Ten pairs in 30 levels of a Dirac cone, with constant pairing

A grain has 30 twofold levels at ε₁, …, ε₃₀ = 0, 0.6, 1.3, 2.1, 2.9, 3.7, 4.7, 5.8, 7.2, 9.2, 14.7, 16.7, 18, 19.2, 20.1, 21, 21.8, 22.5, 23.2, 23.8, 24.5, 25, 25.6, 26.1, 26.6, 27.1, 27.6, 28.1, 28.6, 29. With b_i† creating a pair in level i and n_i = b_i†b_i = 0 or 1, H = Σ 2ε_i n_i − Σ G_ij b_i†b_j, where G_ij = 0.2 for all i and j. Bound the lowest energy E of 20 electrons that are all paired (3.0×10⁷ states).

Bounds are rounded outwards (lower ones down, upper ones up). Gaps come from the printed numbers.

The best single filling of ten levels gives E ≤ 75 − 2 = 73. Second-order perturbation theory lowers that by 0.2²/11 + 0.2²/15 + 0.2²/15 + 0.2²/17.6 + … (200 terms) ≈ 0.221, to 72.779, which the bounds below show to be over E. ⟨H⟩ is linear in the positive matrix P_ij = ⟨b_i†b_j⟩ of trace 10, and a single pair's energies are ≥ −0.37, 0.94, 2.37, 3.97, …, so E ≥ 10·(−0.37) = −3.70. Yang's cap of 10·21/30 = 7 on P's eigenvalues gives E ≥ 7·(−0.37) + 3·0.94 ≥ 0.23.

Projected BCS gives E ≤ 72.7372, a gain of 0.2628 on the single filling, and gaps are shares of that. Minimizing ⟨H⟩ under more and more conditions that every state obeys (⪰ 0 marks a Gram matrix) gives lower bounds:
(1) P ⪰ 0, ⟨n_i⟩ ≤ 1 and Σ⟨n_i⟩ = 10 (465 moments, 0.3 s): E ≥ 51.6975, gap 8006%. This optimum has |P(1,2)| = 1.00, above √((1 − ⟨n₁⟩)(1 − ⟨n₂⟩)) = √((1 − 1.00)(1 − 1.00)), which (2) forbids.
(2) Holes, ⟨b_i b_j†⟩ ⪰ 0 (465 moments, 0.3 s): E ≥ 72.7347, gap 0.95%.
(3) Positive density matrices for all 435 sets of two levels (900 moments, 2 s): E ≥ 72.7347, no gain to these digits.
(4) ⟨n_i n_j⟩ ⪰ 0 and Σ_j ⟨n_i n_j⟩ = 10⟨n_i⟩ (900 moments, 2 s): E ≥ 72.7347, no gain to these digits.
(5) The 60 matrices ⟨m b_i†b_j + (1 − m) b_j b_i†⟩ ⪰ 0, with m = n_k or 1 − n_k and i, j ≠ k (900 moments, 4 s): E ≥ 72.7347, no gain to these digits.
At (5), dropping (2) gives 72.7301, (3) gives 72.7347 and (4) gives 72.7347.

Some of the moments at some of these optima (uncertified), beside the trial states':
optimum | (1) | (2) | (4) | projected BCS
⟨n₁⟩ | 1.00 | 1.00 | 1.00 | 1.00
⟨n₇⟩ | 1.00 | 1.00 | 1.00 | 1.00
⟨n₈⟩ | 1.00 | 1.00 | 1.00 | 1.00
⟨n₉⟩ | 1.00 | 1.00 | 1.00 | 1.00
⟨n₁₀⟩ | 0.85 | 1.00 | 1.00 | 1.00
⟨n₁₁⟩ | 0.03 | 0.002 | 0.002 | 0.002
⟨n₁₂⟩ | 0.02 | 0.001 | 0.001 | 0.001
⟨n₁₃⟩ | 0.01 | 0.0009 | 0.0009 | 0.0008
⟨n₁₄⟩ | 0.01 | 0.0007 | 0.0007 | 0.0007
⟨n₃₀⟩ | 0.003 | 0.0002 | 0.0002 | 0.0002
P(10,1) | 0.92 | 0.001 | 0.001 | 0.001
P(10,9) | 0.92 | 0.002 | 0.002 | 0.002
P(10,11) | 0.16 | 0.02 | 0.02 | 0.02
P(10,12) | 0.12 | 0.02 | 0.02 | 0.01
P(10,30) | 0.05 | 0.01 | 0.01 | 0.01
P's top eigenvalue | 10.00 | 1.02 | 1.02 | 1.02

So E is 72.7347 to 72.7372, with the lower bound from step (2), whose own certificate isn't printed. Other sectors are bounded by separate runs of step (5) and of the trial states. With levels 10 and 11 blocked by single electrons (energy 9.2 + 14.7) and nine pairs in the rest, the total is 78.4992 to 78.5001. Breaking that pair changes the energy by 5.7620 to 5.7654, against 5.5 without interaction. With levels 9 and 11 blocked by single electrons (energy 7.2 + 14.7) and nine pairs in the rest, the total is 80.4937 to 80.4949. Breaking that pair changes the energy by 7.7565 to 7.7602, against 7.5 without interaction.